8 repelling beads joined by 16 springs into an antiprism over a 4-gon

Classical beads a to h move in three dimensions. Each of the springs ab, ac, ad, ah, bc, bg, bh, cd, ce, de, df, ef, eg, fg, fh, gh has the energy r²/2, and each of the 28 pairs of beads adds 1/r, r being their distance. Springs can cross. Enclose the lowest energy E₀.

Bounds are rounded outwards (lower ones down, upper ones up), the best c down, and energies in other dimensions up. Gaps come from the printed bounds.

For any w > 0, 1/r ≥ m(w) − wr²/2 with m = (3/2)w^(1/3), and equality at w = 1/r³. Giving each pair a weight w leaves Σ m(w) plus a quadratic form in the positions, with the matrix Ω = L − L(w), where L is the springs' graph Laplacian and L(w) that of the weights. So Ω ⪰ 0 proves E₀ ≥ Σ m(w).

Equal weights. The degrees are 4, 4, 4, 4, 4, 4, 4, 4, and det(λ − L) = λ(λ − 4)(λ − 6)²(λ² − 8λ + 14)². Its lowest nonzero root, 2.5858, must cover the eigenvalue 8w of L(w), so w = 0.3232 (rounded down) and E₀ ≥ 28.82.

Paths. There are 16, 12 pairs at graph distances D = 1, 2. Try w = c/D³. By Cauchy–Schwarz a pair's r² is at most D times the sum of r² along a shortest path, so it loads each spring there by c/D², shared equally among such paths. The loads, divided by c, are
ad ah bc bg ce df eg fh: 1 + 2/4 = 1.5
ab ac bh cd de ef fg gh: 1 + 1/4 = 1.25
Loads up to 1 keep Ω ⪰ 0, so c ≈ 0.6667. The unrounded c gives m ≈ 1.3104, 0.6552 and E₀ ≥ 28.82. Testing Ω directly allows c = 0.7925, for 30.53.

Free weights. E is convex in the Gram matrix of the beads, so its minimum in 7 dimensions is easy to find, and its unrounded distances give the best w, here rounded down.
pairs | D | r | w | m
ab ac bh cd de ef fg gh | 1 | 1.065 | 0.827 | 1.40797
ad ah bc bg ce df eg fh | 1 | 1.215 | 0.558 | 1.23491
ae ag bd bf cf ch dg eh | 2 | 1.795 | 0.172 | 0.83419
af be cg dh | 2 | 1.718 | 0.197 | 0.87280
Ω has the diagonal 0.689, 0.689, 0.689, 0.689, 0.689, 0.689, 0.689, 0.689, and exact elimination finds only the positive pivots 0.689, 0.646, 0.281, 0.198, 0.02, 0.01, 0.006. So E₀ ≥ 31.307. Weights of 14 digits (<0.01 s) give 31.322715, and with the best of 150 descents in 3D,
31.322715 ≤ E₀ ≤ 31.322716.

Relative to the upper bound, the gap is 8.0% with equal weights, 8.0% with paths, 2.5% with the best c and under 0.0001% with free weights. The relaxed optimum spans 3 dimensions (numerically), with Σx² = 2.95, 2.95, 1.41 along its principal axes. The best energies found in 1D (41.1579) and in 2D (32.7583) obey the same bound.